Combining N-representability conditions on a budget: the valence electrons of H₂ beside beryllium dihydride, 3.25 Å apart

H₂ beside beryllium dihydride, stacked in parallel 3.25 Å apart (atoms 1 to 2 are the first one's). It lies in the yz plane. Bond lengths in Å: H1–H2 0.78; Be–H4, Be–H5 1.28. We keep 6 electrons in 8 localized RHF/cc-pVDZ orbitals, and freeze the other 2. Filled in the mean field: 1 = σ(H1–H2), 2 = σ(Be–H4), 3 = σ(Be–H5). Empty: 4 = px(Be), 5 = pz(Be), 6 = σ*(H1–H2), 7 = σ*(Be–H4), 8 = σ*(Be–H5).

H = Σ h_pq E_pq + ½ Σ (pq|rs)(E_pq E_rs − δ_qr E_ps), where E_pq = a_p†a_q + b_p†b_q, and a and b annihilate up and down electrons. Our bounds are for this finite model, defined by these rounded integrals, with h_pq = h_qp, (pq|rs) = (qp|rs) = (rs|pq) and all others zero. Repulsion integrals under 5 were replaced by their mean field. All energies are in millihartree.
h11 = −1856, h22 = −1849, h33 = −1849, h44 = −1447, h55 = −1488, h66 = −1173, h77 = −1123, h88 = −1123, h12 = −7, h13 = −7, h15 = 1, h17 = 2, h18 = 2, h23 = −10, h25 = −37, h27 = 33, h28 = −2, h35 = −37, h37 = −2, h38 = 33, h57 = −39, h58 = −39, h67 = −24, h68 = 24, h78 = −199
(11|11) = 646, (11|22) = 155, (11|33) = 155, (11|44) = 155, (11|55) = 175, (11|66) = 615, (11|77) = 157, (11|88) = 157, (22|22) = 575, (22|33) = 243, (22|44) = 329, (22|55) = 331, (22|66) = 153, (22|77) = 532, (22|88) = 262, (33|33) = 575, (33|44) = 329, (33|55) = 331, (33|66) = 153, (33|77) = 262, (33|88) = 532, (44|44) = 365, (44|55) = 329, (44|66) = 153, (44|77) = 329, (44|88) = 329, (55|55) = 369, (55|66) = 171, (55|77) = 331, (55|88) = 331, (66|66) = 632, (66|77) = 155, (66|88) = 155, (77|77) = 531, (77|88) = 275, (88|88) = 531
(16|16) = 158, (24|24) = 28, (25|25) = 29, (27|27) = 123, (28|28) = 6, (34|34) = 28, (35|35) = 29, (37|37) = 6, (38|38) = 123, (45|45) = 19, (47|47) = 30, (48|48) = 30, (57|57) = 30, (58|58) = 30, (78|78) = 5
(11|15) = −31, (11|17) = −11, (11|18) = −11, (11|25) = 18, (11|27) = 5, (11|35) = 18, (11|38) = 5, (11|57) = 21, (11|58) = 21, (22|15) = 8, (22|16) = 7, (22|17) = 5, (22|23) = −8, (22|27) = −107, (22|28) = −25, (22|37) = 18, (22|38) = 31, (22|78) = −15, (33|15) = 8, (33|16) = −7, (33|18) = 5, (33|23) = −8, (33|27) = 31, (33|28) = 18, (33|37) = −25, (33|38) = −107, (33|78) = −15, (44|15) = 8, (44|27) = 30, (44|38) = 30, (55|15) = 9, (55|27) = 30, (55|38) = 30, (66|15) = −30, (66|17) = −10, (66|18) = −10, (66|25) = 18, (66|27) = 5, (66|35) = 18, (66|38) = 5, (66|57) = 20, (66|58) = 20, (77|15) = 8, (77|16) = 6, (77|17) = 5, (77|23) = −6, (77|27) = −114, (77|28) = −14, (77|37) = 16, (77|38) = 30, (77|78) = −14, (88|15) = 8, (88|16) = −6, (88|18) = 5, (88|23) = −6, (88|27) = 30, (88|28) = 16, (88|37) = −14, (88|38) = −114, (88|78) = −14
(16|56) = −12, (23|27) = 8, (23|38) = 8, (24|34) = 15, (24|47) = 26, (24|48) = 15, (25|35) = 15, (25|57) = 26, (25|58) = 15, (27|37) = −7, (27|38) = 6, (27|78) = 7, (28|38) = −7, (34|47) = 15, (34|48) = 26, (35|57) = 15, (35|58) = 26, (38|78) = 7, (47|48) = 17, (57|58) = 17

What is the best lower bound on the energy E of the lowest singlet that we can find, if the conditions that we add to P, Q and G may cost 6000 in all? The variational 2-RDM (two-electron reduced density matrix) lower bound, or bootstrap, is a semidefinite program. Its unknowns are the one- and two-body moments (expectation values), and it minimizes ⟨H⟩ under conditions that the true state meets. The moments that it finds, the minimizer, need not be those of any state. They can be taken real, and averaged over spin rotations and the changes of orbitals' signs that leave H unchanged. We start with the sum rules ⟨N⟩ = 6, ⟨E_pq N⟩ = 6⟨E_pq⟩ and ⟨S²⟩ = 0, and with ⟨O†O⟩ ≥ 0 for every O that removes two electrons (the P condition), adds two (Q) or moves one (G).

For orbital 1, say, α1 = a1†a1, β1 = b1†b1, α1′ = 1 − α1, n1 = E11, m1 = 2 − n1, S1 is its spin, and s1 and d1 project on single and double occupation. A configuration lists the number of electrons in each orbital. The upper bound comes from a truncated configuration-interaction (CI) trial state, here CI with at most two singly occupied orbitals, at −7144.536. Its main configurations, with their weights rounded down, are 22200000 96.5%, 02200200 1.3%, 20200020 0.71%, 22000002 0.71%, 21120000 0.12%, 21102000 0.12%. We build several such states with the help of full CI, which is affordable here, and pick one with a small error. Full CI also guides the search, by showing how much is left to gain. Numbers are computed in floating point unless they are called proved. Proved bounds are rounded outwards. Unproved energies and gains can be off by 1 in their last digit, as we round them so that they add up. Working uses the printed numbers, an expectation value given without working uses the unrounded moments, and a 0 may be a small number rounded.

P, Q and G give −7145.849, which leaves a gap of 1.313. We show a few of the moments, rounded, in units of 10⁻⁵. We mostly pick ones that differ a lot from the trial state's, or that a test below depends on.
moment | meaning | trial state | minimizer
m2m3 | holes in σ(Be–H4) times holes in σ(Be–H5) | 350 | 2608
m2n6 | holes in σ(Be–H4) times electrons in σ*(H1–H2) | 58 | 1862
n4n6 | electrons in px(Be) times electrons in σ*(H1–H2) | 15 | 813
n5n6 | electrons in pz(Be) times electrons in σ*(H1–H2) | 15 | 1153
E87 | an electron from σ*(Be–H4) to σ*(Be–H5) | 504 | 624
E72² | a pair from σ(Be–H4) to σ*(Be–H4) | −16985 | −17396
E32m1 | an electron from σ(Be–H4) to σ(Be–H5), times holes in σ(H1–H2) | −7 | 961
Against the trial state, the minimizer changes the terms of H that move no electrons by +2.80. Among the others, it saves most on moving an electron from σ*(Be–H4) to σ*(Be–H5) (−0.54), then a pair from σ(Be–H4) to σ*(Be–H4) (−0.51), then a pair from σ(Be–H5) to σ*(Be–H5) (−0.51).
With K = n4 + n5 + n6 + n7 + n8 electrons excited, ⟨K(K − 1)⟩/⟨K⟩ would be 1 for double excitations alone. It is 1.05 in the trial state and 2.49 in the minimizer, whose excitations come in larger bunches.

Erdahl's T1 condition is ⟨O†O + OO†⟩ ≥ 0 for any sum O of products of three annihilators. The three-body terms cancel. T2 is like T1, but for products of a creator followed by two annihilators. The negative eigenvalues of the whole T1 matrix, over spin orbitals, add up to −8745 in those units, with most weight on products of the orbitals 125 (7%), 135 (7%), 126 (7%) and 136 (7%). Those of T2 add up to −49994, led by 6†15 (5%), 2†38 (3%), 3†27 (3%) and 7†24 (2%).

To find the numbered tests, we scan thousands of simple inequalities at the minimizer, and pick a few that it breaks, favouring short ones with a large estimated gain.

(1) X = α1′ + α4 + β5 − α6 takes integer values, so X(X − 1) ≥ 0.
⟨½X(X − 1)⟩ = ⟨α6 + α1′α4 + α1′β5 − α1′α6 + α4β5 − α4α6 − β5α6⟩ = 1353 + 176 + 274 − 1352 + 2 − 204 − 288 = −39, which is impossible. The trial state gives 0.6.

(2) This tests the amplitude for moving an electron from σ(Be–H4) to σ(Be–H5) with the T1 operators u = b1a2a6 and v = b1a3a6, writing (u,v) for ⟨u†v + vu†⟩.
(u,u) = ⟨β1α2α6 + β1′α2′α6′⟩ = ⟨α6 + β1′α2′ − β1′α6 − α2′α6⟩ = 1353 + 439 − 1352 − 467 = −27, which is already impossible
(v,v) = ⟨β1α3α6 + β1′α3′α6′⟩ = ⟨α6 + β1′α3′ − β1′α6 − α3′α6⟩ = 1353 + 439 − 1352 − 467 = −27, which is already impossible
(u,v) = ⟨−a3†a2β1′ + a3†a2α6⟩ = −252 + 220 = −32
For O = u + v, (O,O) = −27 + (−27) + 2(−32) = −118, which is impossible. The trial state gives 0.6.

(3) This tests the amplitude for moving an electron from σ(Be–H4) to σ(Be–H5) with the T1 operators u = a1b2a6 and v = a1b3a6.
(u,u) = ⟨α1β2α6 + α1′β2′α6′⟩ = ⟨α6 + α1′β2′ − α1′α6 − β2′α6⟩ = 1353 + 439 − 1352 − 464 = −24, which is already impossible
(v,v) = ⟨α1β3α6 + α1′β3′α6′⟩ = ⟨α6 + α1′β3′ − α1′α6 − β3′α6⟩ = 1353 + 439 − 1352 − 464 = −24, which is already impossible
(u,v) = ⟨−b3†b2α1′ + b3†b2α6⟩ = −252 + 219 = −33
For O = u + v, (O,O) = −24 + (−24) + 2(−33) = −114, which is impossible. The trial state gives 0.6.

(4) X = α1′ + α4 + β5 − β6 takes integer values, so X(X − 1) ≥ 0.
⟨½X(X − 1)⟩ = ⟨β6 + α1′α4 + α1′β5 − α1′β6 + α4β5 − α4β6 − β5β6⟩ = 1353 + 176 + 274 − 1352 + 2 − 203 − 289 = −39, which is impossible. The trial state gives 0.6.

T2′ extends T2 by letting each of its two squares add its own single annihilators, on any of the same orbitals, to O. Braces limit O to some orbitals. Doublet or quartet limits O to that spin. We can ask that a few orbitals have a positive reduced density matrix, with only the electron numbers and spins that the other orbitals can complete. Its higher moments are new unknowns, shared with any other condition on those orbitals. Three-positivity is ⟨O†O⟩ ≥ 0 for every O with terms of degree one and three, with the three-body moments as new unknowns.
A condition's cost is its number of Lagrange multipliers: one for an equation or inequality, and r(r + 1)/2 for each spin block with r rows, which makes 6304 for P, Q and G. Its least eigenvalue is that of its matrix at the current minimizer, in the moments' units, with a row for each distinct product of operators. Its gain is the rise in the bound when we add it and solve again. A density matrix has a row for each allowed state. Higher moments are chosen to make the least eigenvalue as large as possible, even where kept conditions share them.
These are the candidates, each tried on its own. Some come from the tests. The others are of types drawn at random, with any orbitals picked from many choices for a large estimated gain, at this minimizer or at the one with another candidate added.
condition | cost | least eigenvalue | gain
(a) (4) alone | 1 | – | 0.025
(b) T1 on {1,2,3,6} | 220 | −117 | 0.038
(c) density matrix of {2,3,7,8} | 902 | −17 | 0.978
(d) three-positivity on {2,3,8} | 1094 | −538 | 0.471
(e) three-positivity on {2,3,7} | 1094 | −538 | 0.471
(f) quartet T2 on {2,3,6,7,8} | 1275 | −339 | 0.828
(g) quartet T1 | 1596 | −201 | 0.071
(h) T2′ on {1,5,6,7} | 2928 | −587 | 0.096

Do the gains add? We try some pairs.
conditions | cost | sum of their gains | gain together
(a) and (c) | 903 | 1.003 | 0.978
(b) and (c) | 1122 | 1.016 | 0.978
(b) and (d) | 1314 | 0.509 | 0.475
(b) and (e) | 1314 | 0.509 | 0.475
(b) and (f) | 1495 | 0.866 | 0.828
(b) and (g) | 1816 | 0.109 | 0.081
(b) and (h) | 3148 | 0.134 | 0.123
(c) and (g) | 2498 | 1.049 | 1.011
(c) and (h) | 3830 | 1.074 | 1.038
(d) and (e) | 2188 | 0.942 | 0.645
(d) and (h) | 4022 | 0.567 | 0.554
(f) and (h) | 4203 | 0.924 | 0.888
Of these pairs, (d) and (e) overlap most, by 0.297. No pair gains much more than its parts.

These are all the combinations that fit the budget and leave no room for another candidate.
conditions | cost | sum of their gains | gain together
(a), (b), (c), (d), (e) and (f) | 4586 | 2.811 | 0.986
(a), (b), (c), (d), (e) and (g) | 4907 | 2.054 | 1.011
(a), (b), (c), (d), (f) and (g) | 5088 | 2.411 | 1.017
(a), (b), (c), (d) and (h) | 5145 | 1.608 | 1.038
(a), (b), (c), (e), (f) and (g) | 5088 | 2.411 | 1.017
(a), (b), (c), (e) and (h) | 5145 | 1.608 | 1.038
(a), (b), (c), (f) and (h) | 5326 | 1.965 | 1.046
(a), (b), (c), (g) and (h) | 5647 | 1.208 | 1.083
(a), (b), (d), (e), (f) and (g) | 5280 | 1.904 | 0.886
(a), (b), (d), (e) and (h) | 5337 | 1.101 | 0.715
(a), (b), (d), (f) and (h) | 5518 | 1.458 | 0.899
(a), (b), (d), (g) and (h) | 5839 | 0.701 | 0.620
(a), (b), (e), (f) and (h) | 5518 | 1.458 | 0.899
(a), (b), (e), (g) and (h) | 5839 | 0.701 | 0.619
(a), (c), (d), (e), (f) and (g) | 5962 | 2.844 | 1.017
(a), (f), (g) and (h) | 5800 | 1.020 | 0.952
We keep (a), (b), (c), (g) and (h). Adding up the separate gains would have chosen (a), (c), (d), (e), (f) and (g), and lost 0.066.

The gap is now 0.230. What is still wrong with the minimizer?
moment | meaning | trial state | minimizer
d4 | px(Be) doubly occupied | 276 | 291
m1m3 | holes in σ(H1–H2) times holes in σ(Be–H5) | 58 | 1393
m3n6 | holes in σ(Be–H5) times electrons in σ*(H1–H2) | 58 | 1376
S2·S4 | spin correlation of σ(Be–H4) and px(Be) | 0 | −3
E87 | an electron from σ*(Be–H4) to σ*(Be–H5) | 504 | 538
Against the trial state, the minimizer changes the terms of H that move no electrons by +0.751. Among the others, it saves most on moving an electron from σ*(Be–H4) to σ*(Be–H5) (−0.169), then two electrons from σ(Be–H4) and σ(Be–H5) to σ*(Be–H4) and σ*(Be–H5) (−0.076), then two electrons from σ(Be–H4) and σ(Be–H5) to px(Be) (−0.068).
⟨K(K − 1)⟩/⟨K⟩ is 1.54, against 1.05 in the trial state.

The negative eigenvalues of T1 add up to −382, led by 168 (12%), 237 (8%), 238 (8%) and 114 (8%). Those of T2 add up to −5973, led by 6†16 (8%), 6†66 (5%), 1†16 (4%) and 8†38 (4%).

(5) W = 3 S2·S4 + 2 S3·S4 vanishes unless px(Be) has an unpaired electron. If only orbital 2 has one too, W ≥ −9/4, and if only 3 has, W ≥ −3/2. If both have, W is 5/4 in the quartet and −5/4 ± ½√7 in the doublets. So, rounding down, W ≥ −(21/8) s4.
⟨(21/8) s4 + 3 S2·S4 + 2 S3·S4⟩ = (21/8)(1) + 3(−3) + 2(−1) ≈ −8.4, which is impossible. The trial state gives 0.

(6) The spin of px(Be) can't pair fully with σ(H1–H2), σ(Be–H4) and σ(Be–H5) at once. They have spin j ≤ 3/2, and its product with a spin ½ is at least −(j + 1)/2. So S4·(S1 + S2 + S3) ≥ −(5/4) s4.
⟨(5/4) s4 + S1·S4 + S2·S4 + S3·S4⟩ = (5/4)(1) + (−1) + (−3) + (−1) = −3.75, which is impossible. The trial state gives 0.

Leaving out each addition in turn would lose 0.000, 0.000, 0.922, 0.045 and 0.072. So T1 on {1,2,3,6}, for one, could now be dropped. For comparison, P, Q and G would leave 0.456 with all of T1 at a cost of 15792, or 0.111 with all of T2′ at a cost of 164856.

For the conditions that we kept, the Lagrange multipliers write H as a constant plus terms with nonnegative expectation values (a sum-of-squares certificate, too long to print). Rounding them and the trial state, checking in exact arithmetic and rounding the result outwards proves −7144.766 ≤ E ≤ −7144.535.
Evaluating the certificate in the trial state shows where the remaining gap is, rounded so as to add up: 0.048 in P, 0.041 in Q, 0.062 in G, 0.066 in the density matrix of {2,3,7,8}, 0.009 in quartet T1 and 0.004 in T2′ on {1,5,6,7}. The other conditions have under 0.001 each. Full CI gives −7144.640, so 0.104 of the gap is the trial state's own error.